Is there a complete gap above band 1 of a centred rectangular lattice with plane group c2mm?

An atom in the infinite continuum has H = −∇² + V with

V = −1.5 cos x cos y + 0.5 cos 2y.

The coordinates are the phases bᵢ·r of the conventional cell's reciprocal basis, so ∇² = ∂x² + 0.5∂y², with energies in units of ħ²b₁²/2m. Reciprocal vectors G = (h, j) have integer entries with h + j even, and |G|² = h² + 0.5j². Bound Δ = min E₂(k) − max E₁(k), over the whole Brillouin zone of the primitive cell.

Bounds are rounded outwards (lower ones down, upper ones up), and squared distances are rounded up. Percentages and bounds on Δ come from the printed numbers, unless marked “before rounding” or “by slope”.

Term by term V ≥ −(1.5×1 + 0.5×1) = −2, and subdividing the cell proves V ≥ v = −1.07. Treated as separate oscillators (uncertified), the wells give no gap above band 1, to the digits shown.

well at (in units of π) | per primitive cell | V | curvatures κ | quanta √(2κ) | lowest level
(0, 0.23) | 2 | −1.06 | 0.438, 1.13 | 0.936, 1.50 | 0.16

Symmetry and time reversal leave 1/4 of the zone, a quadrilateral with corners Γ = (0, 0), (0, 1), (3/4, 0) and (1/4, 1), where |k|² ≤ 9/16. Plane waves up to a cutoff give upper bounds. On the rest H(k) ≥ d(G) = (|G| − |k|max)² − 1.07. If every d exceeds 1.1, subtracting Σ V|G⟩⟨G|V/(d − 1.1) over them (Schur) gives a lower matrix, whose levels below 1.1 are lower bounds at every k. Where a coarse search puts the edges, the two matrices give:

G² up to | waves | least d | E₁ at (0, 1) | E₂ at (0, 1)
4 | 9 | (√5.5 − 0.750)² − 1.07 ≈ 1.5 | [−0.3627, 0.0870] | [0.0140, 0.1990]
9.5 | 23 | (√12 − 0.750)² − 1.07 ≈ 6.3 | [0.06923, 0.06941] | [0.14382, 0.14454]
22 | 51 | (√24 − 0.750)² − 1.07 ≈ 16.1 | [0.0692920, 0.0692922] | [0.1440832, 0.1440834]

With 51 waves, the symmetry points and corners show that Δ ≤ 0.1441 − 0.0692 = 0.0749:

k | levels for V = 0 | E₁ | E₂
Γ | 0, 3/2 (×4) | [−0.2994, −0.2993] | [0.9511, 0.9512]
(1/2, 1/2) | 3/8 (×2) | [−0.1219, −0.1218] | [0.3135, 0.3136]
(0, 1) | 1/2 (×2) | [0.0692, 0.0693] | [0.1440, 0.1441]
(3/4, 0) | 9/16 (×3) | [0.0079, 0.0080] | [0.2034, 0.2035]

In between, use that H(k) − |k|² is affine in k. Cut the domain into six cells and freeze the lowest state of each centre. Its energy is at least E₁ and convex in k, so the corners prove E₁ ≤ 0.1179:

corners | top Ritz value there
Γ, (0, 1/2), (1/8, 1/2) | −0.2890, −0.1922, −0.1800
Γ, (1/2, 1/2), (1/8, 1/2) | −0.2653, −0.0069, −0.1830
Γ, (3/4, 0), (1/2, 1/2) | −0.2045, 0.1040, −0.0422
(0, 1/2), (0, 1), (1/8, 1/2) | −0.1902, 0.1179, −0.1810
(1/8, 1/2), (0, 1), (1/4, 1) | −0.1554, 0.1096, 0.1041
(1/8, 1/2), (1/2, 1/2), (1/4, 1) | −0.1214, −0.0907, 0.0789

For E₂, cut the domain afresh, and in each cell add to the lower matrix a large multiple of the projector on the centre's lowest state. That has rank one, so the least eigenvalue μ is still at most E₂. For any point c, μ − |k − c|² is concave in k, so its least value at the corners bounds the whole cell. With rounded entries this gives E₂ ≥ 0.1092:

corners | μ there | c | squared distance to c | least difference
Γ, (0, 1/2), (1/8, 1/2) | 0.9455, 0.5535, 0.5104 | (1/8, 1/2) | 0.1407, 0.0157, 0 | 0.5104
Γ, (1/2, 1/2), (1/4, 1) | 0.9178, 0.2544, 0.1151 | (0.28, 0.94) | 0.5202, 0.1452, 0.0027 | 0.1092
Γ, (3/4, 0), (1/2, 1/2) | 0.9426, 0.2010, 0.2393 | (0.65, 0.2) | 0.4425, 0.0300, 0.0675 | 0.1710
(0, 1/2), (0, 1), (1/16, 3/4) | 0.5489, 0.1118, 0.3168 | (0, 1) | 0.1250, 0, 0.0352 | 0.1118
(0, 1/2), (1/16, 3/4), (1/8, 1/2) | 0.5538, 0.3153, 0.5131 | (1/16, 3/4) | 0.0352, 0, 0.0352 | 0.3153
(1/8, 1/2), (0, 1), (1/4, 1) | 0.4864, 0.1194, 0.1372 | (0.09, 1) | 0.1263, 0.0081, 0.0256 | 0.1113

Conversely, E₁ ≥ 0.06929205 at (0, 1) and E₂ ≤ 0.14408339 there too, so Δ ≤ 0.07479134. The slack is the distance to that, as a share of its size. Now bisect the worst cell repeatedly, each half keeping its parent's bound if that is better. Here the corner values and distances aren't rounded. For comparison, the last column uses only that √(E + 1.07) has slope at most 1 in k, with at least as many cells.

cells | max E₁ ≤ | min E₂ ≥ | Δ ≥ | slack | time | Δ ≥, by slope
2 + 2 | 0.1547 | −0.0348 | −0.1895 | 353% | 12 ms | −1.5917
6 + 6 | 0.1179 | 0.1114 | −0.0065 | 109% | 48 ms | −0.8391
24 + 24 | 0.0789 | 0.1409 | 0.0620 | 17% | 0.2 s | −0.3107
100 + 100 | 0.06929219 | 0.14408327 | 0.07479108 | 0.00035% | 0.9 s | −0.0036

So 0.07479108 ≤ Δ ≤ 0.07479134, and the gap is complete. Before rounding, the cutoff's uncertainty in the two levels behind the upper bound makes up 74% of this interval. Discarding the cells whose bounds rule them out puts the maximum within 0.0033 of (0, 1) and the minimum within 0.002 of (0, 1), up to symmetry.

The same proof at other depths gives:

V scaled by | max E₁ | min E₂ | Δ
0.25 | [0.4709, 0.4713] | [0.4359, 0.4360] | [−0.0354, −0.0349]
0.5 | [0.3632, 0.3633] | [0.3632, 0.3634] | [−0.0001, 0.0002]
0.75 | [0.2323, 0.2324] | [0.2501, 0.2503] | [0.0177, 0.0180]
1 | [0.06929205, 0.06929219] | [0.14408327, 0.14408339] | [0.07479108, 0.07479134]

The gap opens between 0.25 and 0.75 times this depth.